A one-dimensional mixture of three Bose gases with contact repulsion

Spinless particles fill an infinite line, with ħ = 1, total density 1 and pair potentials λc δ(x − x′). We bound the ground-state energy per particle, E, at λ = 0.02, 0.2, 0.5 and 5.

Species | Density | Mass | c with A | c with B | c with C
A (boson) | 0.1 | 1 | 3 | 2 | 0
B (boson) | 0.1 | 1 | 2 | 4 | 1
C (boson) | 0.8 | 1 | 0 | 1 | 4

Bounds on E and e(γ) are rounded outwards (lower ones down, upper ones up). Gaps come from the printed numbers.

A Lieb–Liniger gas of density n, inverse mass μ and coupling g has the energy density μn³e(γ)/2, with γ = g/(μn). Here e rises from γ at weak coupling to π²/3, and is enclosed from its integral equation, at the unrounded γ. The lowest state of any symmetry is bosonic, so this is a lower bound for any set of species that share μ and g. Split H into such pieces, where the μ's of those that hold a species add to at most its 1/mass, and the g's of those that hold a pair to at most its λc. The pieces' energies add to a lower bound.

λ | Piece | n | μ | g | γ | e(γ) ≥ | Energy
0.02 | AB | 0.2 | 0.59 | 0.04 | 0.339 | 0.26261 | 0.0006198
0.02 | BC | 0.9 | 0.26 | 0.02 | 0.0855 | 0.075338 | 0.0071398
0.02 | A | 0.1 | 0.41 | 0.02 | 0.488 | 0.35846 | 0.0000735
0.02 | B | 0.1 | 0.15 | 0.02 | 1.33 | 0.79234 | 0.0000594
0.02 | C | 0.8 | 0.74 | 0.06 | 0.101 | 0.088322 | 0.0167317
So E ≥ 0.024624.
0.2 | AB | 0.2 | 0.7 | 0.4 | 2.86 | 1.313 | 0.00368
0.2 | BC | 0.9 | 0.27 | 0.2 | 0.823 | 0.5493 | 0.05406
0.2 | A | 0.1 | 0.3 | 0.2 | 6.67 | 2.003 | 0.00030
0.2 | B | 0.1 | 0.03 | 0.2 | 66.7 | 3.101 | 0.00005
0.2 | C | 0.8 | 0.73 | 0.6 | 1.03 | 0.6524 | 0.12192
So E ≥ 0.1800.
0.5 | AB | 0.2 | 0.71 | 1 | 7.04 | 2.0471 | 0.00581
0.5 | BC | 0.9 | 0.29 | 0.5 | 1.92 | 1.0206 | 0.10788
0.5 | A | 0.1 | 0.29 | 0.5 | 17.2 | 2.6490 | 0.00038
0.5 | C | 0.8 | 0.71 | 1.5 | 2.64 | 1.2531 | 0.22776
So E ≥ 0.3418. Unused coupling: BB 0.5.
5 | AB | 0.2 | 0.57 | 10 | 87.7 | 3.144 | 0.0072
5 | BC | 0.9 | 0.43 | 5 | 12.9 | 2.481 | 0.3889
5 | A | 0.1 | 0.43 | 5 | 116 | 3.179 | 0.0007
5 | C | 0.8 | 0.57 | 15 | 32.9 | 2.924 | 0.4267
So E ≥ 0.823. Unused coupling: BB 5.

From above, a group of species shares one Lieb–Liniger wavefunction, with μ averaged over its particles and g over its pairs. Groups that overlap are independent, and add the mean field λc n n′ for each two of their species. Separate domains divide the line; n is then the density inside one, and its energy is weighted by its share.

λ | Group | Domain (share) | n | μ | g | γ | e(γ) ≤ | Energy
0.02 | AB | 1 (1) | 0.2 | 1 | 0.055 | 0.275 | 0.21869 | 0.0008748
0.02 | C | 1 (1) | 0.8 | 1 | 0.08 | 0.100 | 0.087231 | 0.0223311
Mean field adds 0.0016000, so E ≤ 0.024806.
0.2 | AB | 1 (1) | 0.2 | 1 | 0.55 | 2.75 | 1.285 | 0.00514
0.2 | C | 1 (1) | 0.8 | 1 | 0.8 | 1.00 | 0.6393 | 0.16366
Mean field adds 0.01600, so E ≤ 0.1848.
0.5 | AB | 1 (1) | 0.2 | 1 | 1.375 | 6.88 | 2.029 | 0.00812
0.5 | C | 1 (1) | 0.8 | 1 | 2 | 2.50 | 1.212 | 0.31027
Mean field adds 0.04000, so E ≤ 0.3584.
5 | A | 1 (0.89) | 10/89 | 1 | 15 | 134 | 3.194 | 0.0020
5 | C | 1 (0.89) | 80/89 | 1 | 20 | 22.3 | 2.774 | 0.8965
5 | B | 2 (0.11) | 10/11 | 1 | 20 | 22.0 | 2.769 | 0.1144
So E ≤ 1.013.

Method | λ = 0.02 | λ = 0.2 | λ = 0.5 | λ = 5
E ≥, pieces of one species (0.04 s per λ) | 0.022811 | 0.1656 | 0.3128 | 0.726
E ≥, pieces of up to two species (0.06 s) | 0.024624 | 0.1800 | 0.3418 | 0.823
E ≥, pieces of up to three species (0.09 s) | 0.024624 | 0.1800 | 0.3418 | 0.823
E ≤, all independent | 0.024813 | 0.1857 | 0.3629 | 1.227
E ≤, one group | 0.025548 | 0.2030 | 0.4137 | 1.269
E ≤, all apart | 0.034511 | 0.2627 | 0.5151 | 1.355
E ≤, best grouping | 0.024806 | 0.1848 | 0.3584 | 1.013
best gap/upper bound | 0.73% | 2.6% | 4.6% | 19%